Rydberg blockade on a king's graph with vacancies (18 atoms), at detuning Δ = 1

18 atoms sit on a square grid of spacing 1 (dots are empty):
  1  2  3  4  .
  5  6  7  8  9
 10 11 12  . 13
 14 15 16 17 18
A radius of 1.6 blockades 44 pairs. No such pair may be doubly excited. In units of half the Rabi frequency, H = −Σ σˣᵢ − Δk on the allowed configurations, where k counts excited atoms and Δ = 1. Bound the lowest energy E₀.

Bounds, including those on Hψ/ψ, ⟨k⟩ and the cliques' levels, are rounded outwards (lower ones down, upper ones up). Widths come from the printed bounds.

Keeping the blockade only inside the cliques {1,2,5,6}, {3,4,7,8}, {9}, {10,11,14,15}, {12,16}, {13,17,18} enlarges the space, which can only lower the energy. Each clique is then a superatom whose drive grows as √size, with lowest level −(1 + √(1 + 4×4))/2 > −2.562, −(1 + √(1 + 4×3))/2 > −2.303, −(1 + √(1 + 4×2))/2 = −2 and −(1 + √(1 + 4×1))/2 > −1.619, so E₀ ≥ −3×2.562 − 2.303 − 2 − 1.619 = −13.608.

Off-diagonal elements are ≤ 0, so E₀ ≥ min Hψ/ψ for any ψ > 0 (Barta). The N(k) configurations with k excitations leave at most F(k) atoms free to be excited. Take ψ = 0.77ᵏ. Then Hψ/ψ (last column) is lowest for an excited set that leaves the most free:
k | N | such a set | its free atoms | F | −k/0.77 − k − 0.77F ≥
0 | 1 | {} | {1…18} | 18 | −13.86
1 | 18 | {18} | {1…12,14,15,16} | 15 | −13.85
2 | 109 | {9,18} | {1,2,3,5,6,7,10,11,12,14,15,16} | 12 | −13.84
3 | 276 | {14,16,18} | {1…9} | 9 | −13.83
4 | 287 | {1,3,9,18} | {10,11,12,14,15,16} | 6 | −13.82
5 | 100 | {1,3,9,10,18} | {12,16} | 2 | −13.04
6 | 9 | {1,3,9,10,12,18} | {} | 0 | −13.8
So this ψ gives E₀ ≥ −13.86. From above, ψ = 0.75ᵏ weights the rows by N×0.5625ᵏ ≈ 1, 10.1, 34.5, 49.1, 28.7, 5.63, 0.285. The unrounded weights give ⟨k⟩ ≥ 2.8694, so E₀ ≤ −(1 + 2/0.75)⟨k⟩ ≤ −10.52.

Now let ψ be any function of k. Barta gives E₀ ≥ −13.65 if every ratio r(k) = ψ(k+1)/ψ(k) has F(k)r(k) ≤ 13.65 − k − k/r(k−1). Rounding each down:
  r(0) = 13.65/18 → 0.75833
  r(1) = (13.65 − 1 − 1/0.75833)/15 → 0.75542
  r(2) = (13.65 − 2 − 2/0.75542)/12 → 0.7502
  r(3) = (13.65 − 3 − 3/0.7502)/9 → 0.739
  r(4) = (13.65 − 4 − 4/0.739)/6 → 0.70621
  r(5) = (13.65 − 5 − 5/0.70621)/2 → 0.78497
and finally 13.65 − 6 − 6/0.78497 ≈ 0.0064 ≥ 0. This is a tridiagonal eigenproblem with squared off-diagonals (k+1)F(k) = 18, 30, 36, 36, 30, 12. Rayleigh's upper bound replaces F(k) by its mean (k+1)N(k+1)/N(k), giving 18, 2²×109/18 ≈ 24.2, 3²×276/109 ≈ 22.8, 4²×287/276 ≈ 16.6, 5²×100/287 ≈ 8.71, 6²×9/100 ≈ 3.24.

Barta's and Rayleigh's bounds, each optimized separately, with parameters counted after symmetry and widths relative to the 5.2529 that driving provably gains below −6:
  ψ(k), from the two tridiagonal eigenvalues (6 parameters): [−13.6498, −10.5899], 58%
  a factor per excited atom (18 parameters, 0.1 s): [−12.7120, −11.2006], 29%
  × a function of k (23 parameters): [−12.2120, −11.2117], 19%
  × a factor per free atom (38 parameters, 0.4 s): [−11.5004, −11.2479], 4.8%
  × pair factors at distance 2 in the blockade graph (83 parameters, 1 s): [−11.4084, −11.2498], 3.0%
  eigenvector (all 800 configurations): [−11.2530, −11.2529]

Elsewhere ψ(k) gives [−3.88, −3.52] at Δ = −4, [−10.35, −8.10] at Δ = 0, [−17.65, −14.22] at Δ = 2 and [−120.61, −120.16] at Δ = 20. For large Δ the ends approach −6Δ − 12/Δ and −6Δ − 3.24/Δ.